Local energies of the spin-(½, 1) XXZ comb with a field along x

Each cell n ∈ ℤ has spins aₙ and bₙ of lengths ½ and 1 (ħ = 1), and

H = Σₙ [aˣₙaˣₙ₊₁ + aʸₙaʸₙ₊₁ − 0.5 (aᶻₙaᶻₙ₊₁ + aˣₙbˣₙ + aʸₙbʸₙ) + 0.25 aᶻₙbᶻₙ − 1.5 (aˣₙ + bˣₙ)].

Bound the ground-state energy per cell, e, by Barta's inequality with Jastrow functions.

Bounds are rounded outwards (lower ones down, upper ones up), but a fraction's decimal after ≈ is rounded to the nearest. Gaps come from the printed bounds.

No pattern of turns by π about z, repeating every one or two cells, makes all off-diagonal elements negative. So replace each by minus its size, which gives an energy e′ ≤ e. The gaps below include e − e′. The ground state is then nonnegative, so for any ψ > 0, e′ is an average of the local energy Hψ/ψ per cell over configurations, and at least its minimum. For spins of length s and z component m, put ψ = φ Π √binomial(2s, s + m). A step from m to m ± 1 then contributes s ∓ m in place of a square root. A pattern lists the sites in the order a₁, b₁, a₂, … and repeats. In patterns, +, 0 and − are m = 1, 0 and −1.

For φ = 1 the local energy is −2.25 on ↑+, −2.625 on ↑0, −3 on ↑−, −2.4375 on ↑+↑0, −3.0625 on ↑0↓+ and −3.25 on ↑−↓+, and a search of all patterns finds nothing lower than −3.25.

For φ = Πₙ u^((bᶻₙ)²), lowering aᶻₙ and raising aᶻₙ₊₁ multiplies φ by 1; lowering aᶻₙ and raising bᶻₙ, by u^(2bᶻₙ + 1); lowering aᶻₙ, by 1; lowering bᶻₙ, by u^(−2bᶻₙ + 1) (with the values before the move).

pattern | local energy | at u = 10/9
↑+ | −0.75 − 1.5u⁻¹ | −2.1000
↑0 | −0.875 − 1.75u | −2.8194
↑− | −1 − 2u⁻¹ | −2.8000
↑+↑0 | −0.8125 − 0.75u⁻¹ − 0.875u | −2.4597
↑0↓+ | −1.1875 − u⁻¹ − 0.875u | −3.0597
↑0↓0 | −1.125 − 1.75u | −3.0694
↑−↓+ | −1.25 − 2u⁻¹ | −3.0500

Each piece of the local energy depends on at most three consecutive spins, so a configuration is a path through overlapping words, and the lowest is a cycle. The table shows a few, including the lowest from a search of them all, the pattern ↑0↓0, so e ≥ −221/72 ≈ −3.0694.

A matrix-product state of bond dimension 16 gives e ≤ −2.3240. Each row below optimizes one factor for every product of z components of its type and of even degree. Distances count places in the order above. The factors printed above were simplified, so a row of the same type can do better. A gap is the distance to −2.3240 as a fraction of |e| ≈ 2.3240.

products | factors | e ≥ | gap | some lowest patterns | time
one site | 1 | −3.060 | 32% | ↑0↓0, ↑−↓+ | 0.01 s
pairs, distance ≤ 1 | 3 | −2.887 | 24% | ↑+↓−, ↑0↓0, ↑−↓+ | 0.03 s
pairs, distance ≤ 2 | 5 | −2.804 | 21% | ↑−, ↑0↑0↓−, ↑0↑0↓0↓0 | 0.04 s
pairs, distance ≤ 3 | 7 | −2.791 | 20% | ↑+↑+↓−↓−, ↑0↑0↓0↓0, ↑−↑−↓+↓+ | 0.1 s
pairs, distance ≤ 4 | 9 | −2.779 | 20% | ↑−, ↑0↓0, ↑−↓+ | 0.7 s
degree ≤ 4, distance ≤ 2 | 9 | −2.800 | 20% | ↑−, ↑0↓0, ↑+↓−↓+ | 0.07 s
degree ≤ 4, distance ≤ 3 | 19 | −2.788 | 20% | ↑−↓+, ↑+↓−↑−, ↑0↓+↓0 | 0.3 s

So local energies and that state give −2.779 ≤ e ≤ −2.3240. The lower bound comes from the optimized factors of the row “pairs, distance ≤ 4”, by a separate certificate that is not printed. For comparison, locally translation-invariant density matrices on five spins give e ≥ −2.3275 (0.07 s), a gap of 0.0035, which is 130 times narrower than the 0.4550 of local energies. Altogether, with those density matrices, −2.3275 ≤ e ≤ −2.3240.